Ground-state phase diagram of the hard-core lattice gas on the centred rectangular lattice

The infinite centred rectangular lattice consists of the integer points (x, y) with x + y even, with metric R² = x² + 2y². Each site has an occupation n = 0 or 1, and H = Σ V nᵢnⱼ − Σ μ nᵢ, counting each pair once, with couplings labelled by symmetry class. No two particles may form a pair of class 1.

class | R² | example | pairs per site
1 | 3 | (0,0) to (1,1) | 2
2 | 4 | (0,0) to (2,0) | 1
3 | 8 | (0,0) to (0,2) | 1
5 | 12 | (0,0) to (2,2) | 2

Bound the ground-state energy per site, E₀, for all real V₂, V₃, V₅ and μ.

With spatial averages θ = ⟨n⟩ and P = ⟨nᵢnⱼ⟩, the energy per site is E = −μθ + V₂P₂ + V₃P₃ + 2V₅P₅. An inequality that holds in every state of a small cluster can be averaged over all the cluster's symmetry images. That makes it a linear constraint on these moments in any configuration, periodic or not. Below, a, b, c, … are the values on a cluster's sites, in order, and brackets give the classes of their pairs.

On the right triangle a (0,0), b (2,0), c (0,2) [ab in class 2; ac in 3; bc in 5], the integer N = b+c−a has ⟨N⟩ = θ and ⟨N²⟩ = 3θ − 2P₂ − 2P₃ + 2P₅, so N(N−1) ≥ 0 gives L₁ = θ − P₂ − P₃ + P₅ ≥ 0.
On the sites of L₁, (a−b+c)(a−b+c−1) ≥ 0 gives L₂ = θ − P₂ + P₃ − P₅ ≥ 0.
On the sites of L₁, (a+b−c)(a+b−c−1) ≥ 0 gives L₃ = θ + P₂ − P₃ − P₅ ≥ 0.
On the rhombus a (1,−1), b (0,0), c (2,0), d (1,1) [ab, ac, bd, cd excluded; bc in 2; ad in 3], N = a+b+c+d has ⟨N⟩ = 4θ and ⟨N²⟩ = 4θ + 2P₂ + 2P₃, so (N−1)(N−2) ≥ 0 gives L₄ = 1 − 4θ + P₂ + P₃ ≥ 0.
On a (0,0), b (2,0), c (1,1), d (0,2), e (2,2) [ac, bc, cd, ce excluded; ab, de in 2; ad, be in 3; ae, bd in 5], N = a+b+c+d+e has ⟨N⟩ = 5θ and ⟨N²⟩ = 5θ + 4P₂ + 4P₃ + 4P₅, so (N−1)(N−2) ≥ 0 gives L₅ = 1 − 5θ + 2P₂ + 2P₃ + 2P₅ ≥ 0.

These, with the obvious P₂ ≥ 0, P₃ ≥ 0 and P₅ ≥ 0, enclose a polytope with 7 vertices. As E is linear, its least value at a vertex bounds E₀ from below.

vertex | k with Lₖ = 0 | θ | P₂ | P₃ | P₅ | E
I | 1, 2, 3 | 0 | 0 | 0 | 0 | 0
II | 1, 2, 3, 4 | 1/2 | 1/2 | 1/2 | 1/2 | (V₂ + V₃ + 2V₅ − μ)/2
III | 1, 2, 4, 5 | 1/3 | 1/3 | 0 | 0 | (V₂ − μ)/3
IV | 1, 3, 4, 5 | 1/3 | 0 | 1/3 | 0 | (V₃ − μ)/3
V | 2, 3, 4 | 1/4 | 0 | 0 | 1/4 | (2V₅ − μ)/4
VI | 4, 5 | 1/4 | 0 | 0 | 1/8 | (V₅ − μ)/4
VII | 5 | 1/5 | 0 | 0 | 0 | −μ/5

Periodic structures realize these:
I: the empty lattice.
II: particles only where x ≡ 0 mod 2 (2-site cell).
III: particles only where y ≡ 0 mod 3 (3-site cell).
IV: particles only where x ≡ 0 mod 3 (3-site cell).
V: particles only at (0,0), with periods (2,2), (2,−2) (4-site cell).
VI: particles only where 3x − y ≡ 0 mod 8 (4-site cell).
VII: particles only where 2x + y ≡ 0 mod 5 (5-site cell).

As all 7 are realized, the bound is always exact. A realized vertex is a ground state wherever no adjacent vertex (in brackets) is lower, for example:
V: μ ≥ 2V₅ (I), 2V₂ + 2V₃ + 2V₅ ≥ μ (II), 4V₂ ≥ 6V₅ + μ (III), 4V₃ ≥ 6V₅ + μ (IV), V₅ ≤ 0 (VI).
VI: 4V₂ ≥ 3V₅ + μ (III), 4V₃ ≥ 3V₅ + μ (IV), V₅ ≥ 0 (V), μ ≥ 5V₅ (VII).
VII: μ ≥ 0 (I), 5V₂ ≥ 2μ (III), 5V₃ ≥ 2μ (IV), 5V₅ ≥ μ (VI).

The last table starts from the box in which each moment has its own range, and admits the Lₖ by cluster size. It counts the region's vertices and those that a structure realizes. The searches whose results were kept took under 0.01 s, with candidate clusters and inequalities already listed.

inequalities | vertices | realized | relative volume
none | 16 | 1 | 705
up to 3 sites | 6 | 1 | 88.2
up to 4 sites | 6 | 5 | 1.02
up to 5 sites | 7 | 7 | 1.00